Building the Kantorovich potential of five electrons on 8 sites of a diamond lattice

A finite lattice model has five electrons, at most two per site. With coordinates in units of 1/√3, the sites are A (4,2,0), B (2,4,0), C (1,1,1), D (3,3,1), E (1,5,1), F (0,0,2), G (0,4,2), H (3,1,3). The Coulomb pair energy 36/r is rounded to w = 36, 22, 19, 16, 14, 13, 12 at squared distances r² = 1, 8/3, 11/3, 16/3, 19/3, 8, 9. A pair on one site has w = 110. The mean occupations are ρ = A 0.6, B 0.6, C 0.8, D 0.8, E 0.6, F 0.4, G 0.6, H 0.6. A plan is a mixture of configurations (lists of occupied sites) with these means, and V is the least mean repulsion of any plan. No quantum state with these occupations has less.

The pair energies are
    A   B   C   D   E   F   G   H
A 110  22  19  36  14  13  13  19
B     110  19  36  36  13  22  14
C         110  22  16  36  19  22
D             110  22  14  19  22
E                 110  12  36  13
F                     110  16  19
G                         110  14
H                             110

Given any potential u on the sites, call a configuration's repulsion minus its sum of u its net energy. If c is the lowest of the 504 net energies, averaging gives V ≥ c + Σ u_i ρ_i. Start from the Hartree potential Σ_j w_ij ρ_j, rounded: u = A 156, B 172, C 177, D 192, E 161, F 128, G 154, H 145. The lowest is BCDGH, with c = 209 − 172 − 177 − 192 − 154 − 145 = −631, so V ≥ −631 + 819.2 = 188.2.

If every lowest configuration has at most k electrons in a set S, but ρ(S) > k, raising u on S by δ gains δ(ρ(S) − k), until a fuller configuration ties. Each step scans many sets for an S with a large gain. It lists the configurations that are lowest, then one that ties with them soonest and its present net energy.
1. S = F has ρ = 0.4 but gets none from BCDGH. ACDEF has 1 there, at 204 − 156 − 177 − 192 − 161 − 128 = −610, so δ = 21. Now u = (156, 172, 177, 192, 161, 149, 154, 145), c = −631, V ≥ 196.6.
2. S = ABEFGH has ρ = 3.4 but gets 3 from ACDEF, BCDGH. BDFGH has 4 there, at 189 − 172 − 192 − 149 − 154 − 145 = −623, so δ = 8. Now u = (164, 180, 177, 192, 169, 157, 162, 153), c = −655, V ≥ 199.8.
3. S = EG has ρ = 1.2 but gets 1 from ACDEF, BCDGH, BDFGH. ADEFG has 2 there, at 195 − 164 − 192 − 169 − 157 − 162 = −649, so δ = 6. Now u = (164, 180, 177, 192, 175, 157, 168, 153), c = −661, V ≥ 201.
4. S = BE has ρ = 1.2 but gets 1 from ACDEF, ADEFG, BCDGH, BDFGH. BDEFH has 2 there, at 201 − 180 − 192 − 175 − 157 − 153 = −656, so δ = 5. Now u = (164, 185, 177, 192, 180, 157, 168, 153), c = −666, V ≥ 202.
5. S = AB has ρ = 1.2 but gets 1 from ACDEF, ADEFG, BCDGH, BDEFH, BDFGH. ABCEH has 2 there, at 194 − 164 − 185 − 177 − 180 − 153 = −665, so δ = 1. Now u = (165, 186, 177, 192, 180, 157, 168, 153), c = −667, V ≥ 202.2.

The lowest configurations can now be mixed into ρ, and such a plan attains the bound:
probability | configuration | repulsion | sum of u
0.4 | BCDGH | 19 + 36 + 22 + 14 + 22 + 19 + 22 + 19 + 22 + 14 = 209 | 876
0.2 | ABCEH | 22 + 19 + 14 + 19 + 19 + 36 + 14 + 16 + 22 + 13 = 194 | 861
0.2 | ACDEF | 19 + 36 + 14 + 13 + 22 + 16 + 36 + 22 + 14 + 12 = 204 | 871
0.2 | ADEFG | 36 + 14 + 13 + 13 + 22 + 14 + 19 + 12 + 36 + 16 = 195 | 862
Hence V = 0.4·209 + 0.2·194 + 0.2·204 + 0.2·195 = 202.2, which is 207.08 below the mean field, ½Σ_ij w_ij ρ_i ρ_j = 409.28. Relative to that 207.08, the gap was 6.8% initially, 2.7% after step 1, 0.58% after step 3 and 0.097% after step 4.

A state with this density exceeds V by its mean net energy above c. The next configurations are ABCGH (1 above), ABEFH (1 above), ACDEG (1 above), BCDEF (1 above), BCDEH (1 above) and ABCEF (2 above), which ties with one other. So any state with this density, quantum or classical, whose repulsion is at most 202.3 has at least 90% of its probability on the six lowest ones.